Lowest energy at 5/2 flux quanta per cell in a hexagonal lattice with plane group p3m1

A spinless charge in the infinite plane has H = (−i∇ − A)² + V, with

V = −0.1 C₁ − 0.1 C₂ − 0.1 C₃
C₁ = cos x + cos y + cos(x − y)
C₂ = sin x − sin y − sin(x − y)
C₃ = sin 2x − sin 2y − sin(2x − 2y)

The coordinates are the phases bᵢ·r of the cell's reciprocal basis, so ∇² = ∂x² + ∂x∂y + ∂y², with energies in units of ħ²b₁²/2m. Reciprocal vectors G = (h, j) have integer entries, and |G|² = h² + hj + j². Lengths are in units of 1/b₁. The field B = curl A is uniform, and B times the cell's area is 2π × 5/2. Bound the bottom E₀ of the spectrum.

Bounds are rounded outwards (lower ones down, upper ones up) unless marked ≈, and the factors exp(−X/2) and √(1 − exp(−X)) below are rounded up. Percentages come from the printed numbers.

The cell's area is 4π²/√0.75, so B ≈ 0.3445806, and without V the Landau levels are (2n + 1)B. Term by term V ≥ −(0.1×3 + 0.1×3 + 0.1×3) = −0.9, and subdividing the cell proves V ≥ v = −0.403. Hence E₀ ≥ B + v ≥ −0.059. By the diamagnetic inequality, E₀ is also at least its value with no field, which plane waves put above −0.033. To mix the two, let K = (−i∇ − A)² ≥ B and write H = 0.8K + (0.2K + V). The bracket is at least the bottom of −0.2∇² + V, which plane waves put above −0.123. So E₀ ≥ 0.8B − 0.123 ≥ 0.152, better than either.

Let P project on the lowest Landau level. It turns a wave exp(iG·r) into exp(−X/2) times a unitary, with X = |G|²/2B. These are the waves of V and V²:

wave | G² | sum of coefficients' sizes ≤ | X | exp(−X/2) ≤
C₁ | 1 | 3 | 1.451 | 0.485
C₂ | 1 | 3 | 1.451 | 0.485
C₃ | 4 | 3 | 5.804 | 0.055
C₅ = cos 2x + cos 2y + cos(2x − 2y) | 4 | 3 | 5.804 | 0.055
C₆ = cos(3x − 2y) + cos(3x − y) + cos(2x − 3y) + cos(2x + y) + cos(x − 3y) + cos(x + 2y) | 7 | 6 | 10.2 | 0.007
C₇ = sin(3x − 2y) − sin(3x − y) + sin(2x − 3y) − sin(2x + y) − sin(x − 3y) + sin(x + 2y) | 7 | 6 | 10.2 | 0.007
C₈ = cos 3x + cos 3y + cos(3x − 3y) | 9 | 3 | 13.1 | 0.002
C₉ = sin 3x − sin 3y − sin(3x − 3y) | 9 | 3 | 13.1 | 0.002
C₁₀ = cos(4x − 2y) + cos(2x − 4y) + cos(2x + 2y) | 12 | 3 | 17.4 | 0.001
C₁₁ = cos 4x + cos 4y + cos(4x − 4y) | 16 | 3 | 23.2 | 0.001

So ‖PVP‖ ≤ 0.3×0.485 + 0.3×0.485 + 0.3×0.055 = 0.3075. Each wave leaks out of the level with amplitude √(1 − exp(−X)), so the squared coupling to higher levels is at most (0.3×0.876 + 0.3×0.876 + 0.3×0.999)² ≤ 0.6812. It's also at most ‖PV²P‖, and
V² = 0.045 + 0.01 C₁ − 0.01 C₂ + 0.01 C₃ − 0.01 C₅ + 0.01 C₆ − 0.01 C₇ − 0.01 C₈ + 0.01 C₉ + 0.01 C₁₀ − 0.005 C₁₁
makes that at most 0.045 + 0.03×0.485 + 0.03×0.485 + 0.03×0.055 + 0.03×0.055 + 0.06×0.007 + 0.06×0.007 + 0.03×0.002 + 0.03×0.002 + 0.03×0.001 + 0.015×0.001 ≤ 0.0785. The two blocks of H are at least B − 0.3075 ≥ 0.0370 and 3B + v ≥ 0.6307. The 2×2 matrix with that diagonal and squared coupling 0.0785 gives E₀ ≥ −0.075, which is no improvement. From above, the level's Gaussian state damps each wave by exp(−X). Centred at (0, 0)π, where C₁ ≈ 3.00, C₂ ≈ 0 and C₃ ≈ 0, it gives E₀ ≤ 0.275.

The unitaries for (1, 0) and (0, 1) commute up to exp(±2πi × 2/5), so they reduce to 5×5 clock and shift matrices, times phases exp(iθ₁) and exp(iθ₂). Now let P keep N levels. At each θ, Ritz's method gives an upper bound. Any E < (2N + 1)B + v is a lower one if no eigenvalue falls below it on subtracting [PV²P − (PVP)²]/[(2N + 1)B + v − E] (Schur). The best state's energy is stationary in θ, so a grid of half-spacing δ misses it by at most ½Σ|V(G)|(|h| + |j|)²δ² ≈ 1.62δ², an allowance that the lower bounds include.

N | (2N + 1)B + v | E₀ ≥ | E₀ ≤ | width/(B − E₀) | allowance for θ | time
1 | 0.63 | 0.156 | 0.234 | 62% | 0.0020 | 0.2 s
2 | 1.32 | 0.200 | 0.231 | 25% | 0.00022 | 0.6 s
4 | 2.70 | 0.2151 | 0.2246 | 7.5% | 0.00022 | 1.0 s
8 | 5.45 | 0.21796 | 0.21877 | 0.64% | 2.4×10⁻⁵ | 2.6 s
20 | 13.72 | 0.218124 | 0.218150 | 0.021% | 2.4×10⁻⁵ | 13 s

So 0.218124 ≤ E₀ ≤ 0.218150, and the lattice lowers the energy by between 0.126430 and 0.126457. The lowest level's upper bound alone finds 87% of the proved 0.126430. At other fields:

flux quanta | B | E₀ | B − E₀
0 | 0 | [−0.033, −0.032] | [0.032, 0.033]
2 | 0.2757 | [0.158, 0.159] | [0.116, 0.118]
5/2 | 0.3445806 | [0.218124, 0.218150] | [0.126430, 0.126457]
6 | 0.82699 | [0.626, 0.627] | [0.199, 0.201]